24 free fermions in a floor plan of seven rectangles

· · A · ·
· B C D E
F G · · ·

The lettered columns are 2, 2, 1, 1 and 2 wide, and the rows, from the top, 2, 1 and 1 high. Spinless fermions fill the lowest 24 levels λₙ of the continuum −∇² in their union, which has hard walls. Bound each level and the total energy. Is Weyl's two-term formula a bound?

Bounds are rounded outwards (lower ones down, upper ones up). Gaps and percentages come from the printed numbers.

With area 12, the Li–Yau bound on the sum is 2π×24²/12 ≥ 301.5. Cutting the region into rectangles, and freeing each side that isn't entirely wall, lowers every level. A rectangle's levels are π² times the sum of (half-waves/length)² along x and y:

piece | size | hard on | levels/π²
A | 1×2 | left, right, top | 1 + (1/4)² = 17/16; 1 + (3/4)² = 25/16; 1 + (5/4)² = 41/16; too high: 1 + (7/4)² = 65/16
BG | 2×2 | bottom, top | 0 + (1/2)² = 1/4; (1/2)² + (1/2)² = 1/2; 0 + 1 = 1; (1/2)² + 1 = 5/4; 1 + (1/2)² = 5/4; 1 + 1 = 2; 0 + (3/2)² = 9/4; (1/2)² + (3/2)² = 5/2; (3/2)² + (1/2)² = 5/2; 1 + (3/2)² = 13/4; (3/2)² + 1 = 13/4; too high: 0 + 2² = 4
C | 1×1 | bottom | 0 + (1/2)² = 1/4; 1 + (1/2)² = 5/4; 0 + (3/2)² = 9/4; 1 + (3/2)² = 13/4; too high: 2² + (1/2)² = 17/4
DE | 3×1 | right, bottom, top | (1/6)² + 1 = 37/36; (1/2)² + 1 = 5/4; (5/6)² + 1 = 61/36; (7/6)² + 1 = 85/36; (3/2)² + 1 = 13/4; too high: (1/6)² + 2² = 145/36
F | 2×1 | left, bottom, top | (1/4)² + 1 = 17/16; (3/4)² + 1 = 25/16; (5/4)² + 1 = 41/16; too high: (1/4)² + 2² = 65/16

Hard partitions raise every level:

piece | size | levels/π²
AC | 1×3 | 1 + (1/3)² = 10/9; 1 + (2/3)² = 13/9; 1 + 1 = 2; 1 + (4/3)² = 25/9; 1 + (5/3)² = 34/9; 2² + (1/3)² = 37/9; too high: 2² + (2/3)² = 40/9
BG | 2×2 | (1/2)² + (1/2)² = 1/2; (1/2)² + 1 = 5/4; 1 + (1/2)² = 5/4; 1 + 1 = 2; (1/2)² + (3/2)² = 5/2; (3/2)² + (1/2)² = 5/2; 1 + (3/2)² = 13/4; (3/2)² + 1 = 13/4; (1/2)² + 2² = 17/4; 2² + (1/2)² = 17/4; too high: (3/2)² + (3/2)² = 9/2
DE | 3×1 | (1/3)² + 1 = 10/9; (2/3)² + 1 = 13/9; 1 + 1 = 2; (4/3)² + 1 = 25/9; (5/3)² + 1 = 34/9; (1/3)² + 2² = 37/9; too high: (2/3)² + 2² = 40/9
F | 2×1 | (1/2)² + 1 = 5/4; 1 + 1 = 2; (3/2)² + 1 = 13/4; (1/2)² + 2² = 17/4; too high: 1 + 2² = 5

Crouzeix–Raviart levels μₙ on triangles of diameter at most h give 1/λₙ ≤ 1/μₙ + (0.1893h)² (Liu). This proves λ₃₁ ≥ 43.6, which lets the Lehmann–Goerisch method turn 30 piecewise polynomial Ritz functions into lower bounds. Level by level, there are four lower bounds and two upper ones:

n | ≥ cut | ≥ enclosing 8×4 box | ≥ Liu | ≥ Lehmann | ≤ Ritz | ≤ partitioned
1 | 2.46 | 0.77 | 4.45 | 4.47990 | 4.47992 | 4.94
2 | 2.46 | 1.23 | 7.74 | 7.82257 | 7.82262 | 10.97
3 | 4.93 | 2.00 | 9.70 | 9.77211 | 9.77215 | 10.97
4 | 9.86 | 2.62 | 10.78 | 10.83343 | 10.83345 | 12.34
5 | 10.14 | 3.08 | 11.74 | 11.79916 | 11.79917 | 12.34
6 | 10.48 | 3.08 | 12.22 | 12.27912 | 12.27913 | 12.34
7 | 10.48 | 3.85 | 12.25 | 12.31484 | 12.31486 | 14.26
8 | 12.33 | 4.47 | 13.53 | 13.61273 | 13.61275 | 14.26
9 | 12.33 | 4.93 | 15.08 | 15.18783 | 15.18786 | 19.74
10 | 12.33 | 5.70 | 17.10 | 17.22024 | 17.22026 | 19.74
11 | 12.33 | 6.16 | 17.90 | 18.02715 | 18.02717 | 19.74
12 | 15.42 | 6.16 | 19.60 | 19.73920 | 19.73922 | 19.74
13 | 15.42 | 6.32 | 21.59 | 21.79495 | 21.79501 | 24.68
14 | 16.72 | 6.93 | 22.73 | 22.96051 | 22.96059 | 24.68
15 | 19.73 | 8.01 | 24.07 | 24.31634 | 24.31638 | 27.42
16 | 22.20 | 8.01 | 24.60 | 24.83239 | 24.83245 | 27.42
17 | 22.20 | 8.17 | 26.76 | 27.04574 | 27.04583 | 32.08
18 | 23.30 | 9.40 | 28.71 | 29.04250 | 29.04265 | 32.08
19 | 24.67 | 10.02 | 30.61 | 31.03529 | 31.03550 | 32.08
20 | 24.67 | 10.02 | 31.51 | 31.87771 | 31.87793 | 37.29
21 | 25.29 | 10.48 | 34.51 | 35.02036 | 35.02090 | 37.29
22 | 25.29 | 10.48 | 35.29 | 35.80851 | 35.80955 | 40.58
23 | 32.07 | 11.10 | 36.87 | 37.48579 | 37.48714 | 40.58
24 | 32.07 | 11.25 | 38.59 | 39.24393 | 39.24557 | 41.95

Below, bracketing sums the cut and partitioned columns, and the finer Liu row and the last row sum theirs. The other rows are separate runs. Rows with a polynomial degree use Lehmann–Goerisch and Ritz, on meshes that are plain or graded towards the re-entrant corners. Liu's totals are compared with the last upper bound.

method | size | total ≥ | total ≤ | gap/upper | time
bracketing | 5 and 4 pieces | 399 | 570 | 30% | –
Liu, h = 0.35 | 768 edges | 442.2 | – | 14% | 0.1 s
Liu, h = 0.088 | 12864 edges | 507.9 | – | 1.1% | 2.6 s
degree 2 | 225 functions | no bound, as Ritz value 30 is 45.58 | 532.8 | – | 20 ms
degree 3 | 541 functions | 487 | 516 | 5.6% | 80 ms
degree 3, graded | 985 functions | 497 | 515 | 3.5% | 0.1 s
degree 5, graded | 4101 functions | 513.5523 | 513.5581 | 0.0011% | 0.5 s

With perimeter 24, Weyl's (12λ − 24√λ)/(4π) = n − 1/2 gives 4.99, 6.78, 8.42, 9.99, 11.5, 13.0, 14.4, 15.8, 17.2, 18.6, 19.9, 21.3, 22.6, 23.9, 25.2, 26.5, 27.8, 29.1, 30.4, 31.7, 32.9, 34.2, 35.5, 36.7. It is over 0.6% too high for n = 1, 6, 7, 8, 9, 10, 11, 12, 13, 14, 15, 16 and 17 and over 0.6% too low for n = 2, 3, 4, 5, 19, 21, 22, 23 and 24, so it bounds the levels from neither side. Its total is 518.